Band minimum with Rashba spin–orbit coupling, in a square lattice with plane group p4gm

A spin-½ particle in the infinite plane has H = p² + 0.3 p₁σy − 0.3 p₂σx + V, where p₁ and p₂ are the components of −i∇ along ∇x and across it (on the side of ∇y), and

V = −0.8 C₁ − 0.8 C₂
C₁ = cos 2x + cos 2y
C₂ = sin 2x sin y − sin x sin 2y

Lengths are in units of a/2π and energies of (2πħ/a)²/2m, for a square of side a. Reciprocal vectors G = (h, j) have integer entries, and |G|² = h² + j². Bound its least energy E₁ over all Bloch vectors.

Bounds are rounded outwards (lower ones down, upper ones up), and squared distances are rounded up. Percentages come from the printed numbers.

Term by term V ≥ −(0.8×2 + 0.8×2) = −3.2, and subdividing the cell proves V ≥ v = −1.61. First bound E₀, the least energy of p² + V, whose eigenfunction is positive and so fully symmetric.

function | t = p² | mean square
f₁ = 1 | 0 | 1
f₂ = cos 2x + cos 2y | 4 | 1
f₃ = sin 2x sin y − sin x sin 2y | 5 | 1/2
f₄ = cos 2x cos 2y | 8 | 1/4
f₅ = sin 3x sin 2y − sin 2x sin 3y | 13 | 1/2
f₆ = cos 4x + cos 4y | 16 | 1
f₇ = sin 4x sin y − sin x sin 4y | 17 | 1/2

C₁f₁ = f₂
C₂f₁ = f₃
Vf₁ = −0.8 f₂ − 0.8 f₃
C₁f₂ = f₁ + 2 f₄ + (1/2) f₆
C₂f₂ = −(1/2) f₃ − (1/2) f₅ + (1/2) f₇
Vf₂ = −0.8 f₁ + 0.4 f₃ − 1.6 f₄ + 0.4 f₅ − 0.4 f₆ − 0.4 f₇

Orthogonal to f₁ and f₂, p² + V ≥ t + v ≥ 2 − 1.61 = 0.39. So E = −0.229 is a lower bound if the Schur complement of p² + V − E on f₁ and f₂ is nonnegative. Each other function lowers that by at most the product of its couplings over t + v − E, which leaves [[a, b], [b, c]], with
a = 0.229 − 0.32/3.619 ≥ 0.1405
c = 4.229 − 0.08/3.619 − 0.64/6.619 − 0.08/11.619 − 0.16/14.619 − 0.08/15.619 ≥ 4.0872
|b| = |−0.8 + 0.16/3.619| ≤ 0.7558
As a > 0 and ac ≥ b², E₀ ≥ −0.229. From above, f₁ + u f₂ has energy (−1.6 u + 4 u²)/(1 + u²), and u = 0.19 gives E₀ ≤ −0.154. More functions give −0.20373 ≤ E₀ ≤ −0.20372.

Without V the least energy is min [p² − 0.3 |p|] = −0.0225, so E₁ ≥ −1.6325. Multiplying the minimizing spinor plane wave by that eigenfunction gives E₁ ≤ E₀ − 0.0225 ≤ −0.2262. Completing squares, H = (p₁ + 0.15σy)² + (p₂ − 0.15σx)² − 0.045 + V. A gauge field, even a matrix one, can't bring the kinetic energy below that of the spinor's modulus, so this diamagnetic inequality gives E₁ ≥ E₀ − 0.045 ≥ −0.2488. Or give a share s of p² to the spin terms and the rest to V, and add the two parts' least energies. These rows include the best of s = 0.1, 0.2, …, 0.9:

s | spin part ≥ | lattice part ≥ | E₁ ≥
0.1 | −0.2250 | −0.2238 | −0.4488
0.3 | −0.0750 | −0.2782 | −0.3532
0.5 | −0.0450 | −0.3666 | −0.4116

V's symmetries, with the spin turned to match, and time reversal leave 1/8 of the zone, a triangle with corners Γ = (0, 0), X = (1/2, 0) and M = (1/2, 1/2). Keep 218 spinor waves, and use H ≥ p² − 0.3 |p| − 1.61 on the rest, with |p| ≥ |G| − max |k|, in a Schur complement at energy 0.5, to get a lower matrix. Cut the domain into cells, and let μ be the lower matrix's least eigenvalue at k, which is at most the lowest band there. For any point c, μ − |k − c|² is concave in k, so its least value at the corners bounds the whole cell. With rounded entries, eight triangles give E₁ ≥ −0.2319:

corners | μ there | c | squared distance to c | least difference
Γ, (1/8, 0), (1/8, 1/8) | −0.2076, −0.2276, −0.2276 | (0.12, 0.06) | 0.0180, 0.0037, 0.0043 | −0.2319
(1/8, 0), (3/16, 1/16), (1/8, 1/8) | −0.2276, −0.2261, −0.2276 | (0.12, 0.06) | 0.0037, 0.0046, 0.0043 | −0.2319
(1/8, 0), (1/4, 0), (3/16, 1/16) | −0.2276, −0.2190, −0.2261 | (0.15, 0.02) | 0.0011, 0.0104, 0.0033 | −0.2294
(1/8, 1/8), (3/16, 1/16), (1/4, 1/8) | −0.2276, −0.2261, −0.2129 | (0.15, 0.1) | 0.0013, 0.0029, 0.0107 | −0.2290
(1/8, 1/8), (1/4, 1/8), (1/4, 1/4) | −0.2276, −0.2129, −0.1906 | (0.13, 0.12) | 0.0001, 0.0145, 0.0313 | −0.2277
(3/16, 1/16), (1/4, 0), (1/4, 1/8) | −0.2261, −0.2190, −0.2129 | (0.19, 0.06) | 0.0001, 0.0072, 0.0079 | −0.2262
(1/4, 0), X, (1/4, 1/4) | −0.2190, −0.1171, −0.1906 | (0.25, 0.07) | 0.0049, 0.0674, 0.0324 | −0.2239
(1/4, 1/4), X, M | −0.1906, −0.1171, 0.0490 | (0.3, 0.2) | 0.0050, 0.0800, 0.1300 | −0.1971

Ritz's value at about (0.109, 0.102), found by the bisection below, gives E₁ ≤ −0.228157. The slack is the distance to the best upper bound, as a share of E₀ − E₁ ≈ 0.0244. Now bisect the worst cell repeatedly, each half keeping its parent's bound if that is better. Here the corner values and distances aren't rounded.

method | E₁ ≥ | slack | time
diamagnetic | −0.2488 | 85% | –
sharing, s = 0.3 | −0.3532 | 512% | –
one triangle | −0.2401 | 49% | 47 ms
eight triangles | −0.2315 | 14% | 0.5 s
30 triangles | −0.22836 | 0.83% | 2.1 s
120 triangles | −0.228165 | 0.033% | 9.2 s

So −0.228165 ≤ E₁ ≤ −0.228157. At Γ the band is at least −0.2076, so the minimum isn't there. The spin terms gain between 1.08 and 1.09 times what they do without V. At other couplings:

spin–orbit terms times | E₀ − E₁ | without V | a near-best k
0.5 | [0.0060, 0.0061] | 0.0056 | (0.06, 0.05)
1 | [0.0244, 0.0245] | 0.0225 | (0.11, 0.10)
1.5 | [0.0551, 0.0552] | 0.0506 | (0.16, 0.16)